²⁴F in Elliott's model with pairing: Casimir bounds

²⁴F is modelled as one proton and seven neutrons in the sd shell, a finite basis of six oscillator orbitals, outside ¹⁶O. In MeV,
H = −0.02 Q·Q − 0.4 P,
where Q = Σ √(16π/5) r²Y₂ is Elliott's quadrupole operator within the shell (oscillator length 1), and P is isovector pairing, which has the eigenvalue 6 on one fully coherent L = S = 0 pair. Bound the ground-state energy E.

After allowing for any numerical error, bounds are rounded outwards (lower ones down, upper ones up). Gaps come from the printed numbers.

E is at least the sum of the terms' separate minima, which group theory bounds. Q·Q = 4C − 3L(L + 1) ≤ 4C, with the SU(3) Casimir C = λ² + μ² + λμ + 3λ + 3μ. The orbital symmetry is a Young diagram of 8 boxes, with at most four columns (for the four spin–isospin states), the first two holding at least 7. Its greatest C comes from giving its rows to orbitals (n_z, n_x, n_y) in an extreme order, with λ = Σ(n_z − n_x) and μ = Σ(n_x − n_y). For [3 2 2 1],
3·(2,0,0) + 2·(1,1,0) + 2·(1,0,1) + (0,2,0) = (10, 4, 2), so (λ, μ) = (6, 2) and C = 76.
Another order gives 3·(2,0,0) + 2·(1,1,0) + 2·(0,2,0) + (1,0,1) = (9, 6, 1), so (λ, μ) = (3, 5) and C = 73.
The six diagrams are:
diagram | quanta | (λ, μ) | C | −0.08 C
[3 2 2 1] | (10, 4, 2) | (6, 2) | 76 | −6.08
[3 2 1 1 1] | 3·(2,0,0) + 2·(1,1,0) + (1,0,1) + (0,2,0) + (0,1,1) = (9, 5, 2) | (4, 3) | 58 | −4.64
[2 2 2 2] | 2·(2,0,0) + 2·(1,1,0) + 2·(1,0,1) + 2·(0,2,0) = (8, 6, 2) | (2, 4) | 46 | −3.68
[2 2 2 1 1] | 2·(2,0,0) + 2·(1,1,0) + 2·(0,2,0) + (1,0,1) + (0,1,1) = (7, 7, 2) | (0, 5) | 40 | −3.2
[3 1 1 1 1 1] | 3·(2,0,0) + (1,1,0) + (1,0,1) + (0,2,0) + (0,1,1) + (0,0,2) = (8, 4, 4) | (4, 0) | 28 | −2.24
[2 2 1 1 1 1] | 2·(2,0,0) + 2·(1,1,0) + (1,0,1) + (0,2,0) + (0,1,1) + (0,0,2) = (7, 5, 4) | (2, 1) | 16 | −1.28

The SO(5) quasi-spin Casimir gives P = (8 − v)(22 − v)/8 + [t(t + 1) − T(T + 1)]/2, when v nucleons of isospin t are unpaired. For T ≥ 3, its greatest values are 12 at (v, t, T) = (0, 0, 4), 10 at (2, 1, 3), 9 at (2, 0, 3), 6 at (2, 1, 4) and 6 at (4, 2, 3). Together, E ≥ −6.08 − 0.4·12 = −10.88 MeV.

The density-matrix conditions DQG (⟨O†O⟩ ≥ 0 for O quadratic in the nucleon operators) and T1, T2 (⟨O†O + OO†⟩ ≥ 0 for cubic O), averaged over isospin with ⟨T²⟩ ≥ 12, treat the terms together. The caps Q·Q ≤ 304 and P ≤ 12 can be added to them. Gaps to the best upper bound are shares of the quadrupole energy's cap, 6.08 MeV, and the relaxations' means are uncertified.
method | bound | gap | ⟨Q·Q⟩ | ⟨P⟩ | time
separate minima | ≥ −10.88 | 38% | – | – | –
DQG | ≥ −16.64 | 133% | 511.82 | 15.99 | 70 ms
DQG, caps | ≥ −10.88 | 38% | 304.00 | 12.00 | 70 ms
DQG, T1, T2 | ≥ −13.13 | 75% | 385.11 | 13.57 | 0.8 s
DQG, T1, T2, caps | ≥ −10.88 | 38% | 304.00 | 12.00 | 0.8 s
Hartree–Fock | ≤ −6.66 | – | 263.33 | 3.50 | 0.1 s
diagonalization | ≤ −8.58 | – | 269.07 | 8.01 | 60 ms

The DQG optimum exceeds Q·Q's cap by 207.82 and P's cap by 3.99. Adding one cap alone raises its bound to −12.49 for Q·Q and −15.05 for P. With T1 and T2, the optimum exceeds Q·Q's cap by 81.11 and P's cap by 1.57. Bounding only the mean of T² admits states of lower isospin, for which these caps needn't hold. In the best trial state, the terms fall short of their caps by 0.02·(304 − 269.07) ≈ 0.70 MeV (Q·Q) and 0.4·(12 − 8.01) ≈ 1.60 MeV (P). In all, −10.88 ≤ E ≤ −8.58 MeV. Since no other term can pass its cap, the ground state has ⟨Q·Q⟩ ≥ (8.58 − 0.4·12)/0.02 ≥ 189.